When does the finite-range well (1 − √r)/√r first bind in the s wave? Pointwise and averaged bounds

Take H = −∇² − g v(r) (ħ = 1, mass ½) in the continuum in three dimensions, with v(r) = (1 − √r)/√r for r < 1 and v = 0 beyond. Bound states with ℓ = 0 appear at g = g₁, g₂, …. Write the radial function at zero energy as f, and bound g₁ by iterating from f₀ = 1. Compare the start 1 − r⁴/5, and the case of ℓ = 1.

Bounds are rounded outwards (lower ones down, upper ones up), and Temple's parameter ρ is rounded down. Errors and gaps come from the printed numbers.

Let h = Gf be the bounded solution of −h″ − 2h′/r = v f on r ≤ 1 with h′(1) = −h(1), which joins on to the radial function 1/r outside. G has a positive kernel and eigenvalues 1/gⱼ, so g₁ lies between the extremes of f/Gf for any positive f (Collatz–Wielandt). Put fₙ₊₁ = Gfₙ.

v f₀ = 1/√r − 1
f₁ = 1/6 − 4r^(3/2)/15 + r²/6
f₀/f₁ has its minimum 1/(1/6) = 6 at r = 0, and has its maximum 1/(1/15) = 15 at r = 1.
v f₁ = 1/(6√r) − 1/6 − 4r/15 + 13r^(3/2)/30 − r²/6
f₂ = 53/2520 − 2r^(3/2)/45 + r²/36 + r³/45 − 26r^(7/2)/945 + r⁴/120
f₁/f₂ has its minimum (1/6)/(53/2520) = 420/53 ≈ 7.9245 at r = 0, and has its maximum (1/15)/(1/135) = 9 at r = 1.
v f₂ = 53/(2520√r) − 53/2520 − 2r/45 + 13r^(3/2)/180 − r²/36 + r^(5/2)/45 − 47r³/945 + 271r^(7/2)/7560 − r⁴/120
f₃ = 6239/2494800 − 53r^(3/2)/9450 + 53r²/15120 + r³/270 − 13r^(7/2)/2835 + r⁴/720 − 4r^(9/2)/4455 + 47r⁵/28350 − 271r^(11/2)/270270 + r⁶/5040
f₂/f₃ has its minimum (53/2520)/(6239/2494800) = 52470/6239 ≈ 8.4100 at r = 0, and has its maximum (1/135)/(1744/2027025) = 15015/1744 ≈ 8.6095 at r = 1. Then f₄ is found in the same way, but not written out.

G is symmetric, so aᵢ₊ⱼ = ∫₀¹ r² v fᵢ fⱼ dr depends only on i + j, and each aₖ/aₖ₊₁ is a Rayleigh quotient above g₁.
a₀ = 2/5 − 1/3 = 1/15 ≈ 0.06666667
a₁ = 1/15 − 1/18 − 1/15 + 13/135 − 1/30 = 1/135 ≈ 0.007407407, a₀/a₁ = 9
a₂ = 53/6300 − 53/7560 − 1/90 + 13/810 − 1/180 + 2/495 − 47/5670 + 271/49140 − 1/840 = 1744/2027025 ≈ 0.0008603742, a₁/a₂ = 15015/1744 ≈ 8.609518
a₃ = 52001/516891375 ≈ 0.0001006033, a₂/a₃ = 444720/52001 ≈ 8.552143
a₄ ≈ 0.000011777019, a₃/a₄ = 62245197/7286665 ≈ 8.542344

Temple's inequality needs a number ρ ≤ g₂. Here Tr G = ∫₀¹ r v dr = 1/6 ≈ 0.16667, so g₁ ≤ a₁/a₂ ≤ 8.61 gives g₂ ≥ 1/(1/6 − 1/8.61) ≥ 19.7. With ρ = 19.7, g₁ ≥ (ρaₖ₊₁ − aₖ)/(ρaₖ₊₂ − aₖ₊₁) if the numerator is positive, and k = 0 gives about 0.0792593/0.00954196. The row for fₙ gives the extremes of fₙ₋₁/fₙ, and then Temple's lower and Rayleigh's upper bound from the unrounded moments up to a₂ₙ, each pair with its relative gap.

iterate | least ratio | greatest | gap/g₁ | Temple | Rayleigh | gap/g₁
f₁ | 6.00 | 15.00 | 105% | 8.30 | 8.610 | 3.6%
f₂ | 7.92 | 9.00 | 13% | 8.5348 | 8.5424 | 0.089%
f₃ | 8.41 | 8.610 | 2.3% | 8.54002 | 8.540273 | 0.0030%
f₄ | 8.514 | 8.553 | 0.46% | 8.5401948 | 8.5402031 | 0.000097%

A validated node count gives 8.54020066 < g₁ < 8.54020067, and g₂ ≈ 46.50. Measured from the middle of that interval, the last step divided the least ratio's error by 5.0 and Rayleigh's by 30. Knowing g₂ ≥ 46.4 would raise Temple's bound at f₂ to 8.540132, and cut its error from 0.063% to 0.00080%.

Starting instead from f₀ = 1 − r⁴/5:
v f₀ = 1/√r − 1 − r^(7/2)/5 + r⁴/5
f₁ = 9/55 − 4r^(3/2)/15 + r²/6 + 4r^(11/2)/715 − r⁶/210
f₀/f₁ has its minimum 1/(9/55) = 55/9 ≈ 6.1111 at r = 0, and has its maximum (4/5)/(88/1365) = 273/22 ≈ 12.409 at r = 1.
v f₁ = 9/(55√r) − 9/55 − 4r/15 + 13r^(3/2)/30 − r²/6 + 4r⁵/715 − 311r^(11/2)/30030 + r⁶/210
f₂ = 2243/109200 − 12r^(3/2)/275 + 3r²/110 + r³/45 − 26r^(7/2)/945 + r⁴/120 − r⁷/10010 + 622r^(15/2)/3828825 − r⁸/15120
f₁/f₂ has its minimum (9/55)/(2243/109200) = 196560/24673 ≈ 7.9666 at r = 0, and has its maximum (88/1365)/(5023/696150) = 44880/5023 ≈ 8.9349 at r = 1.
a₀ = 2/5 − 1/3 − 4/65 + 2/35 + 2/525 − 1/275 = 4688/75075 ≈ 0.06244422
a₁ = 183503/26105625 ≈ 0.007029251, a₀/a₁ = 17931600/2018533 ≈ 8.883481
a₂ ≈ 0.0008177720, a₁/a₂ ≈ 8.595613
So a₁/a₂ gives g₁ ≤ 8.596, an error of 0.65% instead of 0.82%, and f₁/f₂ lies between 7.96 and 8.94, a gap of 11% instead of 13%.

For ℓ = 1, the radial function is r f, −h″ − 4h′/r = v f with h′(1) = −3h(1), and aᵢ₊ⱼ = ∫₀¹ r⁴ v fᵢ fⱼ dr. From f₀ = 1:
v f₀ = 1/√r − 1
f₁ = 1/18 − 4r^(3/2)/27 + r²/10
f₀/f₁ has its minimum 1/(1/18) = 18 at r = 0, and has its maximum 1/(1/135) = 135 at r = 1.
v f₁ = 1/(18√r) − 1/18 − 4r/27 + 67r^(3/2)/270 − r²/10
f₂ = 131/68040 − 2r^(3/2)/243 + r²/180 + 2r³/243 − 134r^(7/2)/12285 + r⁴/280
f₁/f₂ has its minimum (1/18)/(131/68040) = 3780/131 ≈ 28.855 at r = 0, and has its maximum (1/135)/(16/110565) = 819/16 = 51.1875 at r = 1.
a₀ = 2/9 − 1/5 = 1/45 ≈ 0.02222222
a₁ = 1/81 − 1/90 − 2/81 + 67/1755 − 1/70 = 16/36855 ≈ 0.0004341338, a₀/a₁ = 819/16 = 51.1875
a₂ = 1699/169164450 ≈ 0.00001004348, a₁/a₂ = 73440/1699 ≈ 43.22543
a₃ ≈ 2.4405267×10⁻⁷, a₂/a₃ = 335560995/8154001 ≈ 41.15293
a₄ ≈ 6.0302317×10⁻⁹, a₃/a₄ ≈ 40.47152
Tr G² = 13/17010 ≈ 0.00076426 and g₁ ≤ a₁/a₂ ≤ 43.23 allow ρ = 66. Temple's quotient at f₂ is about (6.06399×10⁻⁶)/(1.53943×10⁻⁷), so the moments give 39.39 ≤ g₁ ≤ 40.48, while f₁/f₂ lies between 28.8 and 51.2. These gaps are 2.7% and 56% of the node count's g₁ ≈ 40.08.